Local energies of the spin-(1, ½) XXZ chain with single-ion anisotropy

Each cell n ∈ ℤ has spins aₙ and bₙ of lengths 1 and ½ (ħ = 1), and

H = Σₙ [aˣₙbˣₙ + aʸₙbʸₙ + bˣₙaˣₙ₊₁ + bʸₙaʸₙ₊₁ + 2 (aᶻₙbᶻₙ + bᶻₙaᶻₙ₊₁) + 0.25 (aᶻₙ)²].

Bound the ground-state energy per cell, e, by Barta's inequality with Jastrow functions.

Bounds are rounded outwards (lower ones down, upper ones and ⟨H⟩ up). Gaps come from the printed bounds.

Turning every aₙ by π about z leaves no positive off-diagonal element. The ground state is then nonnegative, so for any ψ > 0, e is an average of the local energy Hψ/ψ per cell over configurations, and at least its minimum. For spins of length s and z component m, put ψ = φ Π √binomial(2s, s + m). A step from m to m ± 1 then contributes s ∓ m in place of a square root. A pattern lists the sites in the order a₁, b₁, a₂, … and repeats. In patterns, +, 0 and − are m = 1, 0 and −1.

For φ = 1 the local energy is 2.25 on +↑, −3.75 on +↓, −1 on 0↑, −0.75 on +↑+↓ and −2.375 on +↓0↓, and a search of all patterns finds nothing lower than −3.75.

For φ = Πₙ u^((aᶻₙ)²), lowering aᶻₙ and raising bᶻₙ multiplies φ by u^(−2aᶻₙ + 1); lowering bᶻₙ and raising aᶻₙ₊₁, by u^(2aᶻₙ₊₁ + 1) (with the values before the move).

pattern | local energy | at u = 5/2
+↑ | 2.25 | 2.2500
+↓ | −1.75 − 2u⁻¹ | −2.5500
0↑ | −u | −2.5000
+↑+↓ | 0.25 − u⁻¹ | −0.1500
+↓0↓ | −0.875 − u⁻¹ − 0.5u | −2.5250

Each piece of the local energy depends on at most two consecutive spins, so a configuration is a path through overlapping words, and the lowest is a cycle. The table shows a few, including the lowest from a search of them all, the pattern +↓, so e ≥ −2.55.

For φ = Πₙ u^((aᶻₙ)²) v^(2 (aᶻₙbᶻₙ + bᶻₙaᶻₙ₊₁)), lowering aᶻₙ and raising bᶻₙ multiplies φ by u^(−2aᶻₙ + 1) v^(−2bᶻₙ₋₁ + 2aᶻₙ + 2aᶻₙ₊₁ − 1); lowering bᶻₙ and raising aᶻₙ₊₁, by u^(2aᶻₙ₊₁ + 1) v^(−2aᶻₙ − 2aᶻₙ₊₁ + 2bᶻₙ₊₁ − 1).

pattern | local energy | at u = 15/16, v = 2/3
+↑ | 2.25 | 2.2500
+↓ | −1.75 − 2u⁻¹v⁴ | −2.1714
0↑ | −u | −0.9375
+↑+↓ | 0.25 − u⁻¹v² | −0.2241
+↑−↓ | 0.25 − u⁻¹v⁻² | −2.1500
0↑0↓ | −uv⁻² | −2.1094

With words of four spins, the search finds no cycle below the pattern +↓, so e ≥ −2.1714.

For φ = Πₙ u^((aᶻₙ)²) v^(2 (aᶻₙbᶻₙ + bᶻₙaᶻₙ₊₁)) w^(aᶻₙaᶻₙ₊₁) t^(2 bᶻₙbᶻₙ₊₁), lowering aᶻₙ and raising bᶻₙ multiplies φ by u^(−2aᶻₙ + 1) v^(−2bᶻₙ₋₁ + 2aᶻₙ + 2aᶻₙ₊₁ − 1) w^(−aᶻₙ₋₁ − aᶻₙ₊₁) t^(2bᶻₙ₋₁ + 2bᶻₙ₊₁); lowering bᶻₙ and raising aᶻₙ₊₁, by u^(2aᶻₙ₊₁ + 1) v^(−2aᶻₙ − 2aᶻₙ₊₁ + 2bᶻₙ₊₁ − 1) w^(aᶻₙ + aᶻₙ₊₂) t^(−2bᶻₙ₋₁ − 2bᶻₙ₊₁).

pattern | local energy | at u = 6/5, v = 13/18, w = 14/11, t = 17/18
+↑ | 2.25 | 2.2500
+↓ | −1.75 − 2u⁻¹v⁴w⁻²t⁻² | −2.06384
0↑ | −ut⁻² | −1.3453
+↑+↓ | 0.25 − u⁻¹v²w⁻²t² | 0.0106
+↑−↓ | 0.25 − u⁻¹v⁻²w²t² | −2.0583
0↑0↓ | −uv⁻²t² | −2.0521
+↓0↑0↓ | −7/12 − (2/3)u⁻¹v² − (1/3)(uv⁻²wt² + uw⁻¹) | −2.0580
+↑0↓+↓0↑ | 0.125 − 0.5u⁻¹v² − 0.25(uv⁻⁴w² + uw⁻²) | −2.0637

With words of six spins, the search finds no cycle below the pattern +↓, so e ≥ −2.0639.

A matrix-product state of bond dimension 16 gives e ≤ −2.01130. Each row below optimizes one factor for every product of z components of its type and of even degree. Distances count places in the order above. The factors printed above were simplified, so a row of the same type can do better. A gap is the distance to −2.01130 as a fraction of that bound's depth below the infinite-temperature energy of 1/6.

products | factors | e ≥ | gap | some lowest patterns | ⟨H⟩ in ψ | time
one site | 1 | −2.539 | 24% | 0↓, −↑ | −0.465 | 0.01 s
pairs, distance ≤ 1 | 3 | −2.157 | 6.7% | −↑, +↑−↓, +↓−↑ | −1.664 | 0.02 s
pairs, distance ≤ 2 | 5 | −2.063 | 2.4% | −↑, +↑−↓, +↓−↑ | −1.632 | 0.01 s
pairs, distance ≤ 3 | 7 | −2.046 | 1.6% | −↑, +↑−↓+↓, +↓0↑0↓ | −1.727 | 0.05 s
pairs, distance ≤ 4 | 9 | −2.037 | 1.2% | +↓, −↑, +↑−↓+↓ | −1.708 | 0.2 s
degree ≤ 4, distance ≤ 2 | 9 | −2.033 | 1.0% | +↓, 0↓, −↑ | −1.741 | 0.05 s
degree ≤ 4, distance ≤ 3 | 19 | −2.0195 | 0.38% | +↓, −↑, +↑0↑0↓ | −1.816 | 0.3 s

So local energies and that state give −2.0195 ≤ e ≤ −2.01130. The lower bound comes from the optimized factors of the row “degree ≤ 4, distance ≤ 3”, by a separate certificate that is not printed. For comparison, locally translation-invariant density matrices on seven spins give e ≥ −2.01142 (2 s), a gap of 0.00012, which is 68 times narrower than the 0.00820 of local energies. Altogether, with those density matrices, −2.01142 ≤ e ≤ −2.01130.